Ground-state bootstrap of an anharmonic well in a magnetic field

A spinless particle of unit mass and charge moves in ℝ³, with ħ = 1, in a uniform field B = 0.5 along z. H = ½(p − A)² + V, with A = ½B(−y, x, 0) and
  V = 0.25(x² − 3)² + 0.25y² + 3x²y² + (z − x²/4)².
Bound the ground energy E₀ on both sides.

Bounds, including those on trial energies, are rounded outwards (lower ones down, upper ones up). Widths, growth factors and percentages come from the printed numbers, and keep two significant digits.

Expanded,
  H = 0.5p_x² + 0.5p_y² + 0.5p_z² − 0.25xp_y + 0.25yp_x + 0.3125x⁴ + 3x²y² − 0.5x²z − 1.46875x² + 0.28125y² + z² + 2.25.
Means are averaged over the symmetries (x, y) → (−x, −y); y → −y with complex conjugation. The equations of motion are
  i[H, x] = p_x + 0.25y
  i[H, y] = p_y − 0.25x
  i[H, z] = p_z
  i[H, p_x] = 0.25p_y − 1.25x³ − 6xy² + xz + 2.9375x
  i[H, p_y] = −0.25p_x − 6x²y − 0.5625y
  i[H, p_z] = 0.5x² − 2z
and stationarity gives
  O = xy: ⟨xp_y⟩ + ⟨yp_x⟩ − 0.25⟨x²⟩ + 0.25⟨y²⟩ = 0
  O = xp_x: (16⟨p_x²⟩ + 4⟨xp_y⟩ + 4⟨yp_x⟩ − 20⟨x⁴⟩ − 96⟨x²y²⟩ + 16⟨x²z⟩ + 47⟨x²⟩)/16 = 0
  O = yp_y: (16⟨p_y²⟩ − 4⟨xp_y⟩ − 4⟨yp_x⟩ − 96⟨x²y²⟩ − 9⟨y²⟩)/16 = 0
  O = zp_z: ⟨p_z²⟩ + 0.5⟨x²z⟩ − 2⟨z²⟩ = 0
No operator lowers the ground energy, so ⟨O†[H, O]⟩ ≥ 0:
  O = x − iy: −⟨xp_y⟩ + ⟨yp_x⟩ + 0.25⟨x²⟩ + 0.25⟨y²⟩ + 1 ≥ 0
  O = p_x + ip_y: (−4⟨p_x²⟩ − 4⟨p_y²⟩ + 20⟨x³p_y⟩ − 96⟨x²yp_x⟩ + 96⟨xy²p_y⟩ − 16⟨xzp_y⟩ − 47⟨xp_y⟩ − 9⟨yp_x⟩ + 78⟨x²⟩ + 48⟨y²⟩ − 8⟨z⟩ − 19)/16 ≥ 0
  O = p_x − ip_y: (4⟨p_x²⟩ + 4⟨p_y²⟩ − 20⟨x³p_y⟩ + 96⟨x²yp_x⟩ − 96⟨xy²p_y⟩ + 16⟨xzp_y⟩ + 47⟨xp_y⟩ + 9⟨yp_x⟩ + 78⟨x²⟩ + 48⟨y²⟩ − 8⟨z⟩ − 19)/16 ≥ 0
  O = p_x − ix: (−32⟨p_x²⟩ + 8⟨xp_y⟩ − 8⟨yp_x⟩ − 40⟨x⁴⟩ − 192⟨x²y²⟩ + 32⟨x²z⟩ + 154⟨x²⟩ + 96⟨y²⟩ − 16⟨z⟩ − 31)/32 ≥ 0
  O = p_z − iz: −⟨p_z²⟩ + 0.5⟨x²z⟩ − 2⟨z²⟩ + 1.5 ≥ 0
Products of x and p are Weyl-ordered.

The lowest Landau level and V ≥ 0 give E₀ ≥ 0.25. With mixed moments, H equals 1 + 3x²y² + Σ v†Gv, where the positive pivots of G's Gaussian elimination show that it is a sum of squares:
  v = (ip_z, z, x², 1), G = [0.5, 0.7, −0.17, 0; 0.7, 1, −0.25, 0; −0.17, −0.25, 0.3125, −0.756375; 0, 0, −0.756375, 2.43], pivots ≈ 0.50, 0.020, 0.25, 0.12
    v†Gv = 0.5p_z² + 0.3125x⁴ − 0.5x²z − 1.51275x² + z² + 1.73
  v = (p_y, ip_x, iy, x), G = [0.5, −0.25, −0.36, −0.125; −0.25, 0.5, 0.125, 0.12; −0.36, 0.125, 0.28125, 0.081; −0.125, 0.12, 0.081, 0.044], pivots ≈ 0.50, 0.38, 0.014, 0.0039
    v†Gv = 0.5p_x² + 0.5p_y² − 0.25xp_y + 0.25yp_x + 0.044x² + 0.28125y² − 0.48
So E₀ ≥ 1.

By themselves, squares O†O with O above weight 2 add nothing, since their leading terms can't cancel. They count in the rows that impose both ⟨O†O⟩ ≥ 0 and ⟨O†[H, O]⟩ ≥ 0. The weights are 1 for x and y and 2 for z and each momentum. The table has the least and greatest ⟨H⟩ that the constraints allow, for all O up to a weight, from exactly checked semidefinite duals. The width between them is relative to E₀ − min V ≈ 3.40.

constraints | free moments | lower | upper | width | seconds
squares only | 15 | 1.16 | none | — | 0.07
both, weight 2 | 12 | 1.16 | 5.12 | 1.2 | 0.1
both, weight 3 | 34 | 3.328 | 3.80 | 0.14 | 0.2
both, weight 4 | 69 | 3.39925 | 3.481 | 0.024 | 1
both, weight 5 | 146 | 3.399907 | 3.40052 | 1.8×10⁻⁴ | 21
both, weight 6 | 245 | 3.39992875 | 3.39992986 | 3.3×10⁻⁷ | 200

A trial state with 24 oscillator states a mode gives E₀ ≤ 3.39992906. With constraints left out at weight 4, each bound's distance from the opposite end of the best interval, [3.39992875, 3.39992906], grows by the factor in brackets:

restriction | lower | upper
momenta appear in no product | 3.28 (×180) | 4.97 (×19)
no product of two momenta | 3.385 (×22) | 3.55 (×1.9)
no O above weight 2 mixes variables | 3.13 (×400) | 4.08 (×8.4)
⟨O†[H, O]⟩ ≥ 0 only to weight 3, stationarity kept | 3.355 (×66) | 3.80 (×4.9)
⟨O†O⟩ only to weight 3 | 3.373 (×40) | 3.59 (×2.3)

With ⟨H⟩ at most the trial state's energy, the constraints bound other means, beside uncertified values.

mean of | certified at weight 4 | an optimum with squares only
L = xp_y − yp_x | [0.1410, 0.1471] | 0.40
x² + y² | [1.313, 1.332] | 3.63
x² − y² | [0.833, 0.854] | 2.41
(x² + y²)² | [2.989, 3.045] | not fixed

The trial states (x + iy)ᵐ exp(−(x² + y²)/4v − z²/1.4) have energies
  m = 0: 0.25/v + 207/70 − 1.1875v + 3.9375v² ≤ 3.733 at v = 0.38
  m = 1: 0.5/v + 379/140 − 2.375v + 11.8125v² ≤ 4.719 at v = 0.31
At B = 0, weight 4 and a trial state put the ground energy in [3.37568, 3.37639], so the diamagnetic shift is in [0.023538, 0.024250]. Keeping the zero-field state adds B²⟨x² + y²⟩/8 ≈ 0.0413, which is 70% above the shift's upper bound. In other fields, at weight 4:

B | E₀ | ⟨xp_y − yp_x⟩
0.25 | [3.381, 3.465] | [0.066, 0.113]
0.75 | [3.428, 3.508] | [0.21, 0.35]
1 | [3.467, 3.545] | [0.30, 0.49]